Which operators carry a lower bound: 9 electrons in 6 orbitals of nitrogen difluoride with its N–F3 bond stretched to 2.05 Å

Nitrogen difluoride (F₂N, SMILES F[N]F, with its heavy atoms numbered from the left), with its N–F3 bond stretched from 1.33 to 2.05 Å. It lies in the xy plane. We keep 9 electrons in 6 atom-centred combinations of ROHF/cc-pVDZ orbitals of the doublet, and freeze the other 16. They are 1 = p(N→F3), 2 = p(F3→N), 3 = s(N), 4 = pz(F3), 5 = p(F3), 6 = pz(N).

Let a_p and b_p remove an up and a down electron from orbital p, and E_pq = a_p†a_q + b_p†b_q. Then H = Σ h_pq E_pq + ½ Σ (pq|rs) (E_pq E_rs − δ_qr E_ps) is defined by these rounded integrals, with h_pq = h_qp and (pq|rs) = (qp|rs) = (rs|pq). Any others are set to zero. That can drop small repulsion integrals, apart from their mean field, which we add to h. With that and the rounding, this H is only a model of the active space. Energies are in millihartree.
h11 = −3775, h22 = −5103, h33 = −4095, h44 = −5026, h55 = −5023, h66 = −3618, h12 = −47, h13 = −287, h15 = 4, h23 = 10, h25 = 12, h35 = 8, h46 = 4
(11|11) = 719, (11|22) = 310, (11|33) = 673, (11|44) = 274, (11|55) = 274, (11|66) = 648, (22|22) = 883, (22|33) = 272, (22|44) = 799, (22|55) = 798, (22|66) = 269, (33|33) = 766, (33|44) = 246, (33|55) = 246, (33|66) = 685, (44|44) = 900, (44|55) = 810, (44|66) = 244, (55|55) = 898, (55|66) = 244, (66|66) = 726
(12|12) = 6, (13|13) = 122, (16|16) = 37, (23|23) = 2, (24|24) = 46, (25|25) = 46, (36|36) = 129, (45|45) = 45
(11|12) = −9, (11|13) = 31, (11|23) = 4, (11|46) = −3, (22|12) = −2, (22|13) = 50, (22|23) = −14, (22|25) = −2, (22|46) = −2, (33|12) = −14, (33|13) = −19, (33|15) = −3, (33|25) = −2, (33|46) = −4, (44|12) = −5, (44|13) = 41, (44|23) = −14, (44|25) = −2, (44|46) = −3, (55|12) = −5, (55|13) = 41, (55|23) = −14, (55|25) = −3, (55|46) = −3, (66|12) = −13, (66|13) = 6, (66|23) = 2, (66|46) = −5
(12|13) = 10, (13|23) = −5, (13|35) = −2, (13|46) = 2, (14|36) = 3, (16|24) = 2, (16|36) = 11, (24|36) = 3

E₀ is the lowest energy of this finite-basis H for 9 electrons with total spin 1/2. ⟨H⟩ is linear in the moments γ_pq = ⟨E_pq⟩ and Γ(pq|rs) = ⟨E_pq E_rs⟩ − δ_qr γ_ps, the spin-free one- and two-electron reduced density matrices (RDMs). As H is real, we can take the state to be real, with γ_pq = γ_qp and Γ(pq|rs) = Γ(rs|pq) = Γ(qp|sr). Minimizing ⟨H⟩ over all values of the moments that meet a chosen set of necessary conditions is a semidefinite program, and gives a lower bound (the variational 2-RDM method, or bootstrap).

Our operators are the excitations E_pq, the triplet excitations M_pq = √6 b_p†a_q, the singlet pairs S_pq = b_q a_p + b_p a_q, the triplet pairs T_pq = √6 a_q a_p, the hole pairs S† and T†, and c_p = √2 a_p and c†. The square roots only clear fractions. Averaging a state over all directions of its spin leaves γ and Γ unchanged, so we always do so, for trial states too. Then γ and Γ determine the averages of our operators' products. Normal ordering gives
⟨E_pq†E_rs⟩ = δ_pr γ_qs + Γ(qp|rs)
⟨M_pq†M_rs⟩ = 3δ_pr γ_qs − Γ(qp|rs) − 2Γ(qs|rp)
⟨S_pq†S_rs⟩ = Γ(pr|qs) + Γ(ps|qr)
⟨T_pq†T_rs⟩ = Γ(pr|qs) − Γ(ps|qr)
For holes, add 2δ_pq w_rs + 2δ_rs w_pq − δ_ps w_rq − δ_rq w_ps to each Γ(pq|rs), where w = δ − γ.

The N-representability conditions that we impose are:
- Sum rules, two for the number of electrons and one for the total spin: Σ γ_pp = 9, Σ_r Γ(pq|rr) = 8γ_pq and Σ Γ(pq|qp) = −24.
- Box bounds: 0 ≤ γ_pp ≤ 2, 0 ≤ Γ(pp|qq) ≤ 4, and any other γ is within ±1 and Γ within ±2.
- ⟨A†A⟩ ≥ 0 for each single operator A above.
- The square O†O has ⟨O†O⟩ ≥ 0 for every real combination O of the operators in a chosen basis, so that their moment matrix ⟨A†B⟩ is positive semidefinite. It has a block for each type of operator, and the constant 1 counts as type E. Complete blocks give the P (S, T), Q (S†, T†) and G (E, M) conditions.

This H is small enough to diagonalize, so we do that first. To make a trial state, we take the main kets of the exact lowest state, and optimize and round their amplitudes. This trial state, which we don't normalize, gives an upper bound. In its kets, pq creates the singlet pair a_p†b_q† + a_q†b_p†, pp creates a_p†b_p†, and a lone p creates a_p†.
ψ = 50|12 33 44 55 6⟩ + 30|22 33 44 55 6⟩ + 11|11 33 44 55 6⟩ + 11|16 33 44 55 2⟩ − 6|22 33 55 66 4⟩ − 3|11 22 44 55 6⟩ − 3|11 23 44 55 6⟩ − 2|12 33 55 66 4⟩ − 2|13 22 44 55 6⟩
Its energy is U ≈ −23821.381, and its correlation energy, counted from the determinant of its most occupied natural orbitals, is 100. The orbitals hold 0.85, 1.16, 1.99, 1.99, 2.00 and 1.01 electrons. By the gap we mean U minus the lower bound, and by a gain or loss a rise or fall of the lower bound. We also use E₀ to judge our progress and decide when to stop.

We start with all 157 operators in the basis. The bound is then −23826.83, and the gap is 5.45. Adding the T1 and T2 conditions as well, ⟨O†O + OO†⟩ ≥ 0 for every cubic O, would leave 0.817. The question is which of our operators the bound needs, if we let the gap grow to a limit of about 47. Choices are made before rounding, and ties or very near ties are broken arbitrarily. Gains, losses and computed bounds follow from the rounded gaps, so a very small gain or loss shows as zero. Moments, matrix entries, weights and other diagnostics are each rounded from unrounded values, so they can disagree in the last digits, or show as zero when small. Numbers are computed in floating point unless they are called proved. Proved bounds are rounded outwards, and the windows between them come from the printed numbers, as do percentages. By the minimizer we mean the optimal moments, taken near their analytic centre if they aren't unique.

Leaving aside the smallest blocks:
block | operators | gap without it | gap with no other block
E | 37 | 63.9 | 121.2
M | 36 | 7.66 | 292.8
S | 21 | 5.83 | 1257
S† | 21 | 58.1 | 735
T | 15 | 5.45 | 2149
T† | 15 | 11.05 | 2054

The dual solution is a certificate: it writes ⟨H⟩ as the bound plus nonnegative terms, such as weighted squares. A term's slack is its value in ψ, so the slacks add up to the gap and show where the bound, or ψ, falls short. In a tight certificate, an operator's square can therefore have a large weight only if the operator nearly annihilates ψ. A certificate's split into squares isn't unique, so squares that we quote in different places can come from different splits.

These are some of the certificate's main squares:
weight | operator | slack
165 | S33† + 0.2 S11† + 0.19 S66† + 0.06 S22† + … | 0.4
100 | S22† + 0.17 S12† − 0.12 S23† − 0.08 S11† + … | 0.1
97 | E66 − 0.75 E22 + 0.65 E11 − 1.29 + … | 0.3
61 | M33 + 0.29 M21 + 0.23 M46 + 0.1 M13 + … | 0.2
32 | M32 − 0.67 M21 + 0.36 M12 + 0.32 M22 + … | 0.6
24 | E44 − 0.79 E31 − 0.75 E11 − 1.08 + … | 0.1
22 | E61 + 0.98 E42 − 0.21 E62 + 0.2 E41 + … | 1.2
8.0 | S11† + 0.68 S12† + 0.06 S15† − 0.05 S66† + … | 0.1
5.3 | E16 + 0.55 E26 − 0.39 E34 − 0.14 E42 + … | 0.5
To see why S33† and S11† go together, note that S33†|11 22 44 55 6⟩ = S11†|22 33 44 55 6⟩. These kets have amplitudes −3 and 30 in ψ, so they cancel in S33† + 0.1 S11†. Its square averages to 0.00027 in ψ, against 0.0069 for S33† alone.
Note that S22†|11 33 44 55 6⟩ = −S12†|12 33 44 55 6⟩. These kets have amplitudes 11 and 50 in ψ, so they cancel in S22† + 0.22 S12†. Its square averages to 0.0013 in ψ, against 0.092 for S22† alone.
Note that E66|12 33 44 55 6⟩ = E22|12 33 44 55 6⟩. So this ket of ψ is annihilated by E66 − E22. Its square averages to 0.20 in ψ, against 1.0 for E66 alone.

We first remove the whole of blocks S, T, c and c†, which leaves a gap of 5.83. We then try removing each operator in turn, and drop E13, E14, E15, E24, E34, E35, E43, E45, E51, E52, E53, E54, E55, E56, E65, M14, M15, M16, M24, M25, M26, M34, M35, M36, M41, M42, M43, M44, M45, M52, M53, M54, M56, M61, M62, M63, M64, M65, S56†, T12† and T46†, which add little. That leaves a gap of 6.05. From here we remove one operator at a time. Removing an operator is like adding an infinite ε to its diagonal entry in the moment matrix. As ε grows, the bound falls at the rate Z, the operator's diagonal entry in the certificate's Gram matrix. But Z shrinks as other operators take over, at first over the range r = −Z/(dZ/dε). So Zr is a rough guide to the loss. It is usually too low, and far too low if the others can't take over fully. One extra solve gives Z and r for every operator, from the interior-point solver's Hessian on the central path at a barrier weight of gap/200. The first time, we try every removal by solving again. After that we try the four with the least Zr, five at random, and those that lost least when last tried. We take the one that loses least, and the tables show it with a random sample of the others that we tried.

Next we remove these, with the gap after each: E32 → 6.08; E63 → 6.13; S45† → 6.24.

With 65 operators left, the gap is 6.24. We try 11 removals, and show 6.
operator | Z | r | Zr | loss
E11 | 153 | 0.011 | 1.7 | 37.0
E44 | 11 | 0.012 | 0.13 | 0.15
S15† | 4.8 | 0.040 | 0.19 | 24.8
S16† | 4.8 | 0.024 | 0.12 | 0.10
S35† | 15 | 0.0034 | 0.051 | 0.29
T23† | 15 | 0.0055 | 0.083 | 0.31
We remove S16†, which puts a singlet pair into p(N→F3) and pz(N).
The new minimizer has Γ(33|44) = 3.91 (3.97 in ψ) and Γ(14|63) = −0.05 (0.00 in ψ; coefficient 6 in ⟨H⟩, counting every term with this moment). For A = S34†, B = S16† and C = S26†,
⟨A†A⟩ = 2 − γ33 − γ44 + Γ(33|44) + Γ(34|43) = 0.003
⟨A†B⟩ = Γ(13|64) + Γ(14|63) = −0.040, ⟨B†B⟩ = 2 − γ11 − γ66 + Γ(11|66) + Γ(16|61) = 0.235
⟨A†C⟩ = Γ(23|64) + Γ(24|63) = 0.043, ⟨B†C⟩ = −γ12 + Γ(12|66) + Γ(16|62) = −0.409, ⟨C†C⟩ = 2 − γ22 − γ66 + Γ(22|66) + Γ(26|62) = 0.80
So O = A + 0.5B + 0.2C has ⟨O†O⟩ = −0.011, against 0.029 in ψ.

Next we remove S34†, which leaves a gap of 6.46.

With 63 operators left, the gap is 6.46. We try 11 removals, and show 7.
operator | Z | r | Zr | loss
E36 | 25 | 0.027 | 0.68 | 25.1
E44 | 10 | 0.012 | 0.12 | 0.10
E64 | 0.46 | 0.65 | 0.30 | 0.52
M55 | 2.4 | 0.085 | 0.20 | 0.11
S35† | 13 | 0.0044 | 0.057 | 0.33
T35† | 11 | 0.0052 | 0.057 | 0.30
T56† | 1.8 | 0.033 | 0.059 | 0.11
We remove E44, which counts the electrons in pz(F3). That makes the constant matter more: its loss rises from 1.03 to 12.30.
The new minimizer has Γ(44|66) = 1.9289 (2.00 in ψ), γ44 = 1.9705, γ66 = 0.9936, Γ(44|44) = 1.941 and Γ(66|66) = 0.0146. For O = E66 + 0.8 E44 − 2.6,
⟨O†O⟩ = [γ66 + Γ(66|66)] + 0.64[γ44 + Γ(44|44)] + 6.76 + 1.6Γ(44|66) − 5.2γ66 − 4.16γ44 = 1.0082 + 2.5034 + 6.7600 + 3.0862 − 5.1667 − 8.1973 = −0.0062, against 0.00034 in ψ.

Next we remove these, with the gap after each: T23† → 6.89; T35† → 7.01; S36† → 7.31.

With 59 operators left, the gap is 7.31. We try 17 removals, and show 9.
operator | Z | r | Zr | loss
E26 | 2.5 | 0.44 | 1.1 | 1.61
E46 | 4.7 | 0.067 | 0.31 | 3.26
M13 | 1.0 | 0.71 | 0.71 | 1.01
M55 | 3.1 | 0.14 | 0.43 | 0.63
S26† | 0.28 | 1.1 | 0.31 | 0.78
T13† | 14 | 0.0049 | 0.069 | 13.73
T34† | 17 | 0.026 | 0.44 | 0.57
T36† | 12 | 0.012 | 0.14 | 0.56
T45† | 159 | 0.00093 | 0.15 | 0.63
We remove T36†, which puts a triplet pair into s(N) and pz(N).
The new minimizer has Γ(23|46) = −0.45 (0.00 in ψ; coefficient 0 in ⟨H⟩) and Γ(26|43) = 0.23 (0.00 in ψ; coefficient 0 in ⟨H⟩). For A = T24† and B = T36†,
⟨A†A⟩ = 6 − 3γ22 − 3γ44 + Γ(22|44) − Γ(24|42) = 0.00
⟨A†B⟩ = Γ(23|46) − Γ(26|43) = −0.68, ⟨B†B⟩ = 6 − 3γ33 − 3γ66 + Γ(33|66) − Γ(36|63) = 0.01
So O = A + B has ⟨O†O⟩ = −1.4, against 0.02 in ψ.

Next we remove these, with the gap after each: T34† → 8.32; T16† → 8.45; T45† → 8.96; T56† → 8.96; M55 → 8.96.

With 53 operators left, the gap is 8.96. We try 10 removals, and show 6.
operator | Z | r | Zr | loss
E33 | 167 | 0.026 | 4.3 | 11.93
S23† | 25 | 0.0069 | 0.17 | 0.47
S35† | 7.1 | 0.011 | 0.078 | 8.39
S46† | 1.1 | 0.064 | 0.070 | 0.12
T13† | 15 | 0.0055 | 0.083 | 13.72
T26† | 0.20 | 0.34 | 0.068 | 0.30
We remove S46†, which puts a singlet pair into pz(F3) and pz(N).
The new minimizer has Γ(44|46) = 0.20 (0.07 in ψ; coefficient −6 in ⟨H⟩) and Γ(44|44) = 1.90 (1.98 in ψ). For A = S44† and B = S46†,
⟨A†A⟩ = 4 − 4γ44 + 2Γ(44|44) = 0.00
⟨A†B⟩ = −2γ46 + 2Γ(44|46) = 0.11, ⟨B†B⟩ = 2 − γ44 − γ66 + Γ(44|66) + Γ(46|64) = 0.04
So O = A − 0.8B has ⟨O†O⟩ = −0.15, against 0 in ψ.

With 52 operators left, the gap is 9.08. We try 12 removals, and show 6.
operator | Z | r | Zr | loss
M13 | 1.2 | 1.0 | 1.2 | 13.10
M33 | 49 | 0.052 | 2.5 | 5.53
M66 | 0.55 | 1.1 | 0.61 | 1.21
S35† | 7.3 | 0.011 | 0.080 | 8.39
T24† | 201 | 0.046 | 9.2 | 8.84
T26† | 0.20 | 0.38 | 0.076 | 0.39
We remove T26†, which puts a triplet pair into p(F3→N) and pz(N). That makes the constant matter more: its loss rises from 20.75 to 29.6.
The new minimizer has γ22 = 1.20 (1.16 in ψ) and γ46 = 0.15 (0.07 in ψ; coefficient 8 in ⟨H⟩). For A = T24† and B = T26†,
⟨A†A⟩ = 6 − 3γ22 − 3γ44 + Γ(22|44) − Γ(24|42) = 0.001
⟨A†B⟩ = −3γ46 + Γ(22|46) − Γ(24|62) = −0.104, ⟨B†B⟩ = 6 − 3γ22 − 3γ66 + Γ(22|66) − Γ(26|62) = 0.85
So O = A + 0.1B has ⟨O†O⟩ = −0.011, against 0.0028 in ψ.

With 51 operators left, the gap is 9.47. We try 11 removals, and show 8.
operator | Z | r | Zr | loss
E23 | 2.7 | 1.5 | 4.1 | 33.2
M11 | 3.3 | 0.40 | 1.3 | 1.46
M12 | 1.9 | 0.17 | 0.32 | 0.80
M32 | 15 | 0.033 | 0.50 | 0.96
M46 | 11 | 0.21 | 2.3 | 24.9
S23† | 27 | 0.0077 | 0.21 | 0.49
S35† | 7.7 | 0.011 | 0.085 | 8.35
T13† | 16 | 0.0058 | 0.093 | 13.71
We remove S23†, which puts a singlet pair into p(F3→N) and s(N).
The new minimizer has Γ(23|52) = 0.41 (0.00 in ψ; coefficient 0 in ⟨H⟩). For A = S23† and B = S25†,
⟨A†A⟩ = 2 − γ22 − γ33 + Γ(22|33) + Γ(23|32) = 0.01
⟨A†B⟩ = −γ35 + Γ(22|35) + Γ(23|52) = 0.41, ⟨B†B⟩ = 2 − γ22 − γ55 + Γ(22|55) + Γ(25|52) = 0
So O = A − B has ⟨O†O⟩ = −0.81, against 0.007 in ψ.

Next we remove S26†, which leaves a gap of 10.82.

With 49 operators left, the gap is 10.82. We try 13 removals, and show 6.
operator | Z | r | Zr | loss
E12 | 3.9 | 0.69 | 2.7 | 4.49
E22 | 5.5 | 0.11 | 0.61 | 3.41
E26 | 1.3 | 0.50 | 0.65 | 1.28
E66 | 257 | 0.075 | 19 | 221.2
M12 | 1.2 | 0.23 | 0.28 | 0.82
M32 | 7.8 | 0.048 | 0.37 | 1.88
We remove M12, which moves an electron from p(F3→N) to p(N→F3) and flips its spin. That makes S12† matter more: its loss rises from 10.06 to 19.9.
The new minimizer has Γ(24|62) = −0.20 (−0.06 in ψ; coefficient 0 in ⟨H⟩) and Γ(12|64) = −0.06 (0.02 in ψ; coefficient 0 in ⟨H⟩). For A = M46, B = M12 and C = M22,
⟨A†A⟩ = 3γ66 − 2Γ(44|66) − Γ(46|64) = 0.11
⟨A†B⟩ = −Γ(12|64) − 2Γ(14|62) = 0.11, ⟨B†B⟩ = 3γ22 − 2Γ(11|22) − Γ(12|21) = 1.17
⟨A†C⟩ = −Γ(22|46) − 2Γ(24|62) = 0.18, ⟨B†C⟩ = −3Γ(12|22) = −1.50, ⟨C†C⟩ = 3γ22 − 3Γ(22|22) = 2.29
So O = A − 0.8B − 0.6C has ⟨O†O⟩ = −0.15, against 0.13 in ψ.

With 48 operators left, the gap is 11.64. We try 12 removals, and show 7.
operator | Z | r | Zr | loss
E26 | 1.1 | 0.47 | 0.52 | 1.09
E41 | 2.9 | 0.077 | 0.22 | 12.01
E42 | 5.5 | 0.052 | 0.29 | 20.7
M22 | 0.74 | 0.87 | 0.64 | 4.42
M66 | 0.48 | 1.4 | 0.67 | 0.83
S13† | 120 | 0.018 | 2.2 | 26.2
S14† | 4.4 | 0.28 | 1.2 | 8.40
We remove M66, which flips the spin in pz(N).
The new minimizer has Γ(26|43) = 0.21 (0.00 in ψ; coefficient 0 in ⟨H⟩). For A = M46, B = M32 and C = M66,
⟨A†A⟩ = 3γ66 − 2Γ(44|66) − Γ(46|64) = 0.09
⟨A†B⟩ = −Γ(23|46) − 2Γ(26|43) = −0.049, ⟨B†B⟩ = 3γ22 − 2Γ(22|33) − Γ(23|32) = 0.05
⟨A†C⟩ = −3Γ(46|66) = −0.46, ⟨B†C⟩ = −Γ(23|66) − 2Γ(26|63) = −0.16, ⟨C†C⟩ = 3γ66 − 3Γ(66|66) = 2.91
So O = A + 0.8B + 0.2C has ⟨O†O⟩ = −0.075, against 0.076 in ψ.

With 47 operators left, the gap is 12.47. We try 12 removals, and show 9.
operator | Z | r | Zr | loss
1 | 3541 | 0.0025 | 8.9 | 46.9
E21 | 27 | 1.6 | 43 | 60.6
E22 | 3.5 | 0.085 | 0.30 | 7.11
E33 | 211 | 0.038 | 8.0 | 22.6
E62 | 0.82 | 0.55 | 0.45 | 1.52
M21 | 7.3 | 0.29 | 2.1 | 4.88
M22 | 0.90 | 0.83 | 0.75 | 5.01
M32 | 3.5 | 0.067 | 0.23 | 1.41
S35† | 6.0 | 0.018 | 0.11 | 8.50
We remove M32, which moves an electron from p(F3→N) to s(N) and flips its spin. That makes E33 matter more: its loss rises from 22.6 to 46.1.
The new minimizer has γ23 = 0.047 (0.025 in ψ; coefficient 20 in ⟨H⟩), Γ(23|33) = 0.000 (0.021 in ψ; coefficient 0 in ⟨H⟩), Γ(22|33) = 2.37 (2.30 in ψ), γ22 = 1.200, γ33 = 1.982, Γ(23|32) = −1.19 and Γ(33|33) = 1.978. For O = M33 − 0.9 M32,
⟨O†O⟩ = [3γ33 − 3Γ(33|33)] + 0.81[3γ22 − 2Γ(22|33) − Γ(23|32)] − 1.8[3γ23 − 3Γ(23|33)] = 0.01 + 0.04 − 0.25 = −0.20, against 0.008 in ψ.

With 46 operators left, the gap is 13.88. We try 17 removals, and show 6.
operator | Z | r | Zr | loss
E12 | 4.0 | 0.75 | 3.0 | 6.62
E26 | 1.5 | 0.48 | 0.72 | 1.06
E61 | 25 | 0.43 | 11 | 4.31
E62 | 0.78 | 0.46 | 0.36 | 1.06
M11 | 4.3 | 1.3 | 5.6 | 8.32
T13† | 8.4 | 0.015 | 0.13 | 13.73
We remove E26, which moves an electron from pz(N) to p(F3→N).
The new minimizer has Γ(16|61) = −0.86 (−0.67 in ψ; coefficient 37 in ⟨H⟩), Γ(16|62) = −0.50 (−0.41 in ψ; coefficient 0 in ⟨H⟩), γ66 = 0.97 and Γ(26|62) = −0.11. For O = E16 + 0.5 E26,
⟨O†O⟩ = [γ66 + Γ(16|61)] + 0.25[γ66 + Γ(26|62)] + Γ(16|62) = 0.110 + 0.215 − 0.500 = −0.175, against 0.11 in ψ.

Next we remove E62, which leaves a gap of 14.94.

With 44 operators left, the gap is 14.94. We try 11 removals, and show 7.
operator | Z | r | Zr | loss
E16 | 4.7 | 0.33 | 1.6 | 52.5
E25 | 0.56 | 1.4 | 0.78 | 11.37
E41 | 2.4 | 0.17 | 0.41 | 12.67
E61 | 20 | 0.13 | 2.6 | 3.25
M22 | 0.95 | 1.0 | 1.0 | 6.27
S35† | 11 | 0.014 | 0.15 | 8.48
T13† | 8.9 | 0.015 | 0.13 | 13.73
We remove E61, which moves an electron from p(N→F3) to pz(N).
The new minimizer has Γ(16|42) = −0.17 (−0.04 in ψ; coefficient 4 in ⟨H⟩), Γ(16|61) = −0.84 (−0.67 in ψ; coefficient 37 in ⟨H⟩), γ11 = 0.87, γ22 = 1.20 and Γ(24|42) = −1.15. For O = E61 + 0.9 E42,
⟨O†O⟩ = [γ11 + Γ(16|61)] + 0.81[γ22 + Γ(24|42)] + 1.8Γ(16|42) = 0.03 + 0.04 − 0.31 = −0.24, against 0.12 in ψ.

With 43 operators left, the gap is 18.19. We try 10 removals, and show 6.
operator | Z | r | Zr | loss
E41 | 2.2 | 0.14 | 0.31 | 12.0
E42 | 2.1 | 0.15 | 0.32 | 19.8
M22 | 1.1 | 0.79 | 0.87 | 5.62
S22† | 115 | 0.38 | 44 | 217.0
S35† | 11 | 0.016 | 0.18 | 8.42
T13† | 12 | 0.014 | 0.17 | 13.7
We remove M22, which flips the spin in p(F3→N). That makes the constant matter more: its loss rises from 67.4 to 97.6.
The new minimizer has Γ(12|23) = 0.42 (−0.08 in ψ; coefficient 0 in ⟨H⟩). For A = M31, B = M22 and C = M11,
⟨A†A⟩ = 3γ11 − 2Γ(11|33) − Γ(13|31) = 0.03
⟨A†B⟩ = −2Γ(12|23) − Γ(13|22) = −0.87, ⟨B†B⟩ = 3γ22 − 3Γ(22|22) = 2.26
⟨A†C⟩ = −3Γ(11|13) = −0.27, ⟨B†C⟩ = −Γ(11|22) − 2Γ(12|21) = −2.06, ⟨C†C⟩ = 3γ11 − 3Γ(11|11) = 2.36
So O = A + 0.7B + 0.5C has ⟨O†O⟩ = −1.2, against 0.27 in ψ.

Next we remove these, with the gap after each: M11 → 29.20; T14† → 38.0; T24† → 38.0.

With 39 operators left, the gap is 38.0. We try 12 removals, and show 9.
operator | Z | r | Zr | loss
E21 | 24 | 1.8 | 43 | 71.9
E31 | 67 | 0.091 | 6.1 | 157.6
M31 | 5.6 | 0.11 | 0.62 | 16.4
M51 | 6.2 | 0.12 | 0.74 | 22.6
S14† | 1.6 | 0.50 | 0.80 | 1.4
S15† | 7.6 | 0.11 | 0.84 | 26.9
S35† | 11 | 0.035 | 0.39 | 12.7
T13† | 11 | 0.029 | 0.32 | 13.7
T25† | 69 | 0.0071 | 0.49 | 1.4
We remove S14†, which puts a singlet pair into p(N→F3) and pz(F3).
The new minimizer has Γ(12|44) = 1.23 (1.39 in ψ; coefficient −10 in ⟨H⟩) and Γ(14|42) = −0.82 (−0.70 in ψ; coefficient 0 in ⟨H⟩). For A = S24† and B = S14†,
⟨A†A⟩ = 2 − γ22 − γ44 + Γ(22|44) + Γ(24|42) = 0
⟨A†B⟩ = −γ12 + Γ(12|44) + Γ(14|42) = −0.29, ⟨B†B⟩ = 2 − γ11 − γ44 + Γ(11|44) + Γ(14|41) = 0.16
So O = A + 0.8B has ⟨O†O⟩ = −0.36, against 0.002 in ψ.

Next we remove these, with the gap after each: S24† → 39.4; T25† → 39.4.

With 36 operators left, the gap is 39.4. We try 11 removals, and show 5.
operator | Z | r | Zr | loss
E25 | 0.70 | 0.94 | 0.66 | 11.4
S12† | 2.7 | 0.92 | 2.5 | 10.2
S25† | 84 | 0.0046 | 0.39 | 3.9
S35† | 9.5 | 0.041 | 0.39 | 12.8
S66† | 16 | 0.61 | 10 | 376
We remove S25†, which puts a singlet pair into p(F3→N) and p(F3).
The new minimizer has Γ(25|55) = 2 (0.00 in ψ; coefficient −6 in ⟨H⟩), γ22 = 1.28, γ25 = 0.05, γ55 = 1.99, Γ(22|55) = 2.54, Γ(25|52) = −1.27 and Γ(55|55) = 1.98. For O = S25† − S55†,
⟨O†O⟩ = [2 − γ22 − γ55 + Γ(22|55) + Γ(25|52)] + [4 − 4γ55 + 2Γ(55|55)] − 2[2Γ(25|55) − 2γ25] = 0.00 + 0.00 − 7.80 = −7.80, against 0 in ψ.

Every removal that we try now would take the gap past our limit, so we stop. A check of all the removals shows that the cheapest, of S12†, would raise it to 53.6. We end with these 35 operators, for which the bound is −23864.7 and the gap is 43.3:
Block E: 1, E11, E12, E16, E21, E22, E23, E25, E31, E33, E36, E41, E42, E46, E64, E66
Block M: M13, M21, M23, M31, M33, M46, M51
Block S†: S11†, S12†, S13†, S15†, S22†, S33†, S35†, S44†, S55†, S66†
Block T†: T13†, T15†

Losses don't add. Two operators that can stand in for each other lose more together than the sum, and two that need each other lose less. We try a random 40 of the 370 pairs that share an orbital or a block. These are the three that lose most relative to the sum, the two that lose least, and three more at random:
A | B | without A | without B | without both
E12 | M31 | 58.6 | 16.4 | 75.8
E12 | S12† | 58.6 | 10.3 | 106.9
E22 | M21 | 19.8 | 12.9 | 61.7
E23 | M21 | 142.1 | 12.9 | 175.3
E25 | T15† | 15.6 | 13.5 | 29.3
M23 | S12† | 27.0 | 10.3 | 73.3
M51 | T13† | 22.2 | 13.5 | 22.2
M51 | T15† | 22.2 | 13.5 | 22.2

The sum-of-squares certificate for the conditions that we chose, rounded to rational numbers and verified in exact arithmetic, proves E₀ ≥ −23864.7. These are some of its main squares:
weight | operator | slack
343 | E33 + 0.81 E11 + 0.8 E66 − 3.37 + … | 7.0
104 | S33† + 0.31 S66† + 0.3 S11† + 0.13 S13† + … | 1.1
80 | E66 + 0.56 E11 − 0.15 E64 − 1.49 + … | 3.7
56 | S22† + 0.2 S12† + 0.14 S11† + 0.04 S13† + … | 1.7
54 | E22 − 0.5 E21 + 0.16 E46 − 0.93 + … | 3.3
33 | E11 − 0.39 E12 + 0.13 E64 − 0.61 + … | 5.1
Since S33† puts an electron into the nearly full s(N), it nearly annihilates ψ, and its square averages to only 0.0069 there.

With the trial state, we have proved −23864.7 ≤ E₀ ≤ −23821.3, a window of 43.4, or 43% of ψ's correlation energy. Our earlier diagonalization gave E₀ ≈ −23822.1, so the lower bound is off by 42.6 and the upper by 0.8.